Weighted clusters for the spin-1/2 XXZ model on the pendant-spin quartz net, J = (1, −1), Δ = −0.25

Spins 1/2 sit on the infinite quartz net with one extra site hanging from every site. Its 3D cell has six sites (A1 to A3, B1 to B3), and A2(−1,−1,0) is A2 shifted by (−1,−1,0) cells. Each cell's nine bonds form two symmetry classes:
class 1, J₁ = 1: A1–A2, A1–A2(−1,−1,0), A1–A3(0,0,1), A1–A3(0,−1,1), A2–A3, A2–A3(1,0,0) (making a connected net)
class 2, J₂ = −1: A1–B1, A2–B2, A3–B3 (to the pendant sites, making dimers)
H = Σ J (SˣᵢSˣⱼ + SʸᵢSʸⱼ + Δ SᶻᵢSᶻⱼ) counts each bond once, with Δ = −0.25 and ħ = 1. Bound the ground-state energy per site, e.

Bounds are rounded outwards (lower ones down, upper ones up). Unless stated otherwise, gaps and percentages come from the printed numbers.

Let t₁, t₂ be the means of ⟨SˣSˣ + SʸSʸ⟩ over each class and z₁, z₂ those of ⟨SᶻSᶻ⟩ over each class. Then e = t₁ − 0.5 t₂ − 0.25 z₁ + 0.125 z₂. One bond splits by its total Sᶻ, with levels −0.4375, 0.5625, −0.0625 in class 1; −0.5625, 0.4375, 0.0625 in class 2. Term by term, e ≥ −0.4375 − (1/2) × 0.5625 > −0.7188.

Any state bounds e from above. These repeat a unit along the given cell vectors, perhaps with commuting or disjoint gates on top, so that interval arithmetic can evaluate them on the infinite lattice.
optimized unit | repeated by | e ≤
twelve unentangled spins | (1,0,0) (0,1,0) (0,0,2) | −0.375 + 10⁻⁶
twelve spins with 18 commuting gates exp(−iθSᶻSᶻ), one a bond, in local axes | (1,0,0) (0,1,0) (0,0,2) | −0.4074
one 16-site and one 8-site cluster | (1,2,0) (1,0,0) (0,0,2) | −0.4046
one 16-site and one 8-site cluster joined by three 4-site gates | (1,2,0) (1,0,0) (0,0,2) | −0.4077

For Anderson's cluster bound, spread one cell's total couplings, 6 for t₁, −3 for t₂, −1.5 for z₁ and 0.75 for z₂, over the matching terms in a cluster, to make an operator W. Averaged over its symmetry copies, ⟨W⟩ = 6e in the ground state, so e ≥ λ/6 for its lowest eigenvalue λ. The weights can be tuned, and other terms added with weights that cancel over equivalent places, since neither changes that average. These are six of 40 clusters tried with tuned weights, each the best trade-off of bound and simplicity in its size range, except V, picked as a weaker contrast:
I, A1 with four of its five neighbours: A1, A2(−1,−1,0), A2, A3(0,−1,1), B1
II, a class-2 bond with its four neighbours and one further site: A1, B1, A2(−1,−1,0), A2, A3(0,−1,1), A3(0,0,1), B2(−1,−1,0)
III, a class-2 bond with its four neighbours and three further sites: A1, B1, A2(−1,−1,0), A2, A3(0,−1,1), A3(0,0,1), B2(−1,−1,0), B2, B3(0,−1,1)
IV, a class-2 bond with its four neighbours and six further sites: A1, B1, A2(−1,−1,0), A2, A3(0,−1,1), A3(0,0,1), B2(−1,−1,0), B2, B3(0,−1,1), B3(0,0,1), A2(−1,−1,1), A2(0,0,1)
V, a class-1 octagon with four of its 24 neighbours: A1, A2, A3(1,0,0), A2(1,0,0), A1(1,0,0), A2(0,−1,0), A3(0,−1,0), A2(−1,−1,0), B1, B1(1,0,0), B3(1,0,0), B3(0,−1,0)
VI, A1 with its five neighbours and eight further sites: A1, B1, A2, A3(0,0,1), A2(−1,−1,0), A3(0,−1,1), A3, A2(0,0,1), A3(0,−1,0), A2(−1,−1,1), B2, B3(0,0,1), B2(−1,−1,0), B3(0,−1,1)

The table has certified lower bounds on e, with the number of free weights in brackets. The gap is from a row's best bound to the best trial state's energy, relative to that energy's magnitude, 0.4077.
cluster | sites | bonds by class | equal weights | tuned weights | added pair terms | added four-site terms | gap | seconds
I | 5 | 3+1 | −0.4640 | −0.4640 (4) | −0.4640 (8) | −0.4640 (17) | 14% | 0.1
II | 7 | 4+2 | −0.4650 | −0.4460 (8) | −0.4389 (22) | −0.4378 (126) | 7.4% | 0.6
III | 9 | 4+4 | −0.4519 | −0.4371 (12) | −0.4331 (46) | not run | 6.2% | 0.9
IV | 12 | 6+5 | −0.4526 | −0.4323 (8) | −0.4276 (34) | not run | 4.9% | 3
V | 12 | 8+4 | −0.4620 | −0.4620 (2) | −0.4573 (6) | not run | 12% | 0.7
VI | 14 | 8+5 | −0.4487 | −0.4299 (4) | −0.4260 (14) | not run | 4.5% | 5
On VI, tuned weights close 46% of the gap from −0.4487 and added pair terms 9.5%. The 9 sites of III beat the 12 of V by 0.0242.

Number the sites of IV from 1 to 12. Each row's terms share its weight evenly.
for | terms | equal weight | mean in a ground state of that W | tuned weight
t₁ | 1–3, 1–4 | 2 | −0.234 | 2.5
t₁ | 1–5, 1–6 | 2 | −0.240 | 3.3
t₁ | 5–11, 6–12 | 2 | −0.343 | 0.2
t₂ | 1–2 | −0.6 | 0.313 | −0.4
t₂ | 3–7, 4–8 | −1.2 | 0.414 | −1.3
t₂ | 5–9, 6–10 | −1.2 | 0.327 | −1.3
z₁ | 1–3, 1–4 | −0.5 | −0.034 | −0.6
z₁ | 1–5, 1–6 | −0.5 | −0.029 | −1.2
z₁ | 5–11, 6–12 | −0.5 | −0.098 | 0.3
z₂ | 1–2 | 0.15 | −0.067 | 1.65
z₂ | 3–7, 4–8 | 0.3 | −0.166 | −0.7
z₂ | 5–9, 6–10 | 0.3 | −0.086 | −0.2
Equal weights let t₁ be −0.343 on 5–11 but −0.234 on the equivalent 1–3. Tuning gives these two terms the weights 0.10 and 1.3, and both means become −0.261 in a mixture of the tuned W's lowest states. For total Sᶻ = 0, 1, 2, 3, 4, W's lowest levels are −2.5940, −2.5813, −2.5143, −2.3501, −2.0539, and no other sector goes below the least of them. With these rounded weights, interval Cholesky factorization proves W ≥ −2.5940, so e ≥ −0.4324. The table's −0.4323 comes from a separate certificate, with the weights tuned to seven decimals.

That optimum still tells apart operators that the lattice makes equivalent. Added terms equalize the sets (a), (b) and (c) in turn, each the best of up to four tried, using ten of the 26 further free weights.
set | added terms | mean just before its turn | weight
(a) | SˣSˣ + SʸSʸ on 1–7, 1–8 | −0.232 | 1.202
(a) | SˣSˣ + SʸSʸ on 1–9, 1–10 | −0.235 | 1.059
(a) | SˣSˣ + SʸSʸ on 2–3, 2–4 | −0.251 | −1.121
(a) | SˣSˣ + SʸSʸ on 2–5, 2–6 | −0.252 | −1.182
(a) | SˣSˣ + SʸSʸ on 9–11, 10–12 | −0.260 | 0.042
(b) | SˣSˣ + SʸSʸ on 3–4 | 0.249 | −0.008
(b) | SˣSˣ + SʸSʸ on 5–6 | 0.245 | −0.108
(b) | SˣSˣ + SʸSʸ on 11–12 | 0.339 | 0.116
(c) | Sᶻ₁Sᶻ₇, Sᶻ₁Sᶻ₈ | −0.011 | −0.461
(c) | Sᶻ₁Sᶻ₉, Sᶻ₁Sᶻ₁₀ | −0.011 | −0.503
(c) | Sᶻ₂Sᶻ₃, Sᶻ₂Sᶻ₄ | −0.007 | 0.634
(c) | Sᶻ₂Sᶻ₅, Sᶻ₂Sᶻ₆ | −0.009 | 0.583
(c) | Sᶻ₉Sᶻ₁₁, Sᶻ₁₀Sᶻ₁₂ | −0.015 | −0.253
The twelve earlier weights are now 2.344, 3.045, 0.611, −3.206, 0.187, 0.019, −0.178, −0.782, −0.54, −1.093, 0.808, 1.035. With this rounding, W ≥ −2.5681, so e ≥ −0.4281, a gain of 0.0043. With unrounded weights, the three steps bring 69.3%, 19.2% and 11.5% of the gain. The table's −0.4276 comes from a separate certificate, with all 34 free weights tuned to seven decimals.

The best lower bound is the table's entry for VI with added pair terms, whose certificate isn't printed. So −0.4260 ≤ e ≤ −0.4077, which is 0.0327 to 0.0510 below the unentangled state's −0.375. Quantum Monte Carlo on 1296 sites at temperature 1/40 gives an uncertified −0.4117 ± 0.0001, 78% of the way from the lower bound to the upper.
uncertified mean | optimum of cluster VI | best trial state | difference × coefficient in e
t₁ | −0.2517 | −0.2385 | 0.0132
t₂ | 0.3384 | 0.3273 | 0.0056
z₁ | −0.0252 | −0.0175 | −0.0019
z₂ | −0.0906 | −0.0797 | 0.0014
The last column adds up to 0.0183, which is cluster VI's gap.

Retuning cluster IV, without added terms, at other values of Δ gives these bounds, beside its uncertified means:
Δ | e ≥ | t₁ | t₂ | z₁ | z₂
−0.85 | −0.4613 | −0.18 | 0.40 | 0.02 | −0.16
−0.65 | −0.4462 | −0.22 | 0.38 | −0.01 | −0.13
−0.45 | −0.4366 | −0.24 | 0.36 | −0.02 | −0.11
−0.05 | −0.4320 | −0.27 | 0.32 | −0.04 | −0.07
0.15 | −0.4349 | −0.28 | 0.30 | −0.05 | −0.05
0.55 | −0.4499 | −0.29 | 0.26 | −0.06 | −0.02
Used as a trial state at another Δ, the original ground state has energy e + (z₁ − 0.5 z₂)(Δ + 0.25), which can't be below that row's bound. Since e ≤ −0.4077, Δ = 0.55 gives z₁ − 0.5 z₂ ≥ (−0.4499 + 0.4077)/0.8 ≥ −0.053 and Δ = −0.85 gives z₁ − 0.5 z₂ ≤ (−0.4613 + 0.4077)/(−0.6) ≤ 0.090.